12 repelling beads joined by 16 springs

Classical beads a to l move in three dimensions. Each of the springs ab, ai, bc, bg, bj, cd, de, dk, dl, ef, fg, fh, fl, hi, ij, ik has the energy r²/2, and each of the 66 pairs of beads adds 1/r, r being their distance. Springs can cross. Enclose the lowest energy E₀.

Bounds are rounded outwards (lower ones down, upper ones up), the best c down, and energies in other dimensions up. Unless stated otherwise, gaps come from the printed bounds.

For any w > 0, 1/r ≥ m(w) − wr²/2 with m = (3/2)w^(1/3), and equality at w = 1/r³. Giving each pair a weight w leaves Σ m(w) plus a quadratic form in the positions, with the matrix Ω = L − L(w), where L is the springs' graph Laplacian and L(w) that of the weights. So Ω ⪰ 0 proves E₀ ≥ Σ m(w).

Equal weights. The degrees are 2, 4, 2, 4, 2, 4, 2, 2, 4, 2, 2, 2, and det(λ − L) = λ(λ − 2)⁴(λ − 6)(λ² − 6λ + 4)(λ² − 6λ + 6)². Its lowest nonzero root, 0.76393, must cover the eigenvalue 12w of L(w), so w = 0.06366 (rounded down) and E₀ ≥ 39.52.

Paths. There are 16, 28, 16, 6 pairs at graph distances D = 1, 2, 3, 4. Try w = c/D³. By Cauchy–Schwarz a pair's r² is at most D times the sum of r² along a shortest path, so it loads each spring there by c/D², shared equally among such paths. The loads, divided by c, are
bc bg cd dk fg fh hi ik: 1 + 4/4 + (11/3)/9 + (5/3)/16 = 2.5116
ab ai bj de dl ef fl ij: 1 + 3/4 + (7/3)/9 + (4/3)/16 = 2.0926
Loads up to 1 keep Ω ⪰ 0, so c ≈ 0.3982. The unrounded c gives m ≈ 1.1035, 0.5518, 0.3678, 0.2759 and E₀ ≥ 40.64. Testing Ω directly allows c = 0.5195, for 44.41.

Free weights. E is convex in the Gram matrix of the beads, so its minimum in 11 dimensions is easy to find, and its unrounded distances give the best w, here rounded down.
pairs | D | r | w | m | r in 3D
ab ai bj de dl ef fl ij | 1 | 1.331 | 0.424 | 1.1269 | 1.33
bc bg cd dk fg fh hi ik | 1 | 1.488 | 0.303 | 1.0075 | 1.49
ac ag ah ak ce cj cl eg eh ek gj gl hj hl jk kl | 2 | 2.414 | 0.071 | 0.6211 | 2.15–2.70
aj el | 2 | 1.380 | 0.38 | 1.0865 | 1.30
bd bf di fi | 2 | 2.461 | 0.0671 | 0.6095 | 2.49
bi df | 2 | 1.736 | 0.191 | 0.8638 | 1.72
cg ck gh hk | 2 | 2.051 | 0.115 | 0.7294 | 2.02
ad af be bl dj ei fj il | 3 | 3.076 | 0.0343 | 0.4874 | 2.96–3.32
bh bk cf ci dg dh fk gi | 3 | 2.403 | 0.072 | 0.6240 | 2.39
ae al ej jl | 4 | 3.735 | 0.0191 | 0.4010 | 3.84
ch gk | 4 | 2.900 | 0.0409 | 0.5168 | 2.86
Ω has the diagonal 0.381, 2.008, 0.695, 2.008, 0.381, 2.008, 0.695, 0.695, 2.008, 0.381, 0.695, 0.381, and exact elimination finds only the positive pivots 0.381, 1.14, 0.376, 0.898, 0.160, 0.580, 0.005, 0.01, 0.01, 0.001, 0.001. So E₀ ≥ 47.79. Weights of 14 digits (0.02 s) give 47.82, and with the best of 150 descents in 3D,
47.82 ≤ E₀ ≤ 47.98.

Relative to the upper bound, the gap is 18% with equal weights, 15% with paths, 7.4% with the best c and 0.33% with free weights. The relaxed optimum spans 5 dimensions (numerically), with Σx² = 17.5, 5.71, 5.71, 0.953, 0.953 along its principal axes. The trial has Σx² = 18.7, 6.42, 6.42. Of the gap, from unrounded values, 0.6% is the quadratic form Ω, and the tangents lose 99.4%, led by the rows of ac (83.0%), ad (9.4%) and aj (5.1%). The best energies found in 1D (66.09) and in 2D (50.57) obey the same bound.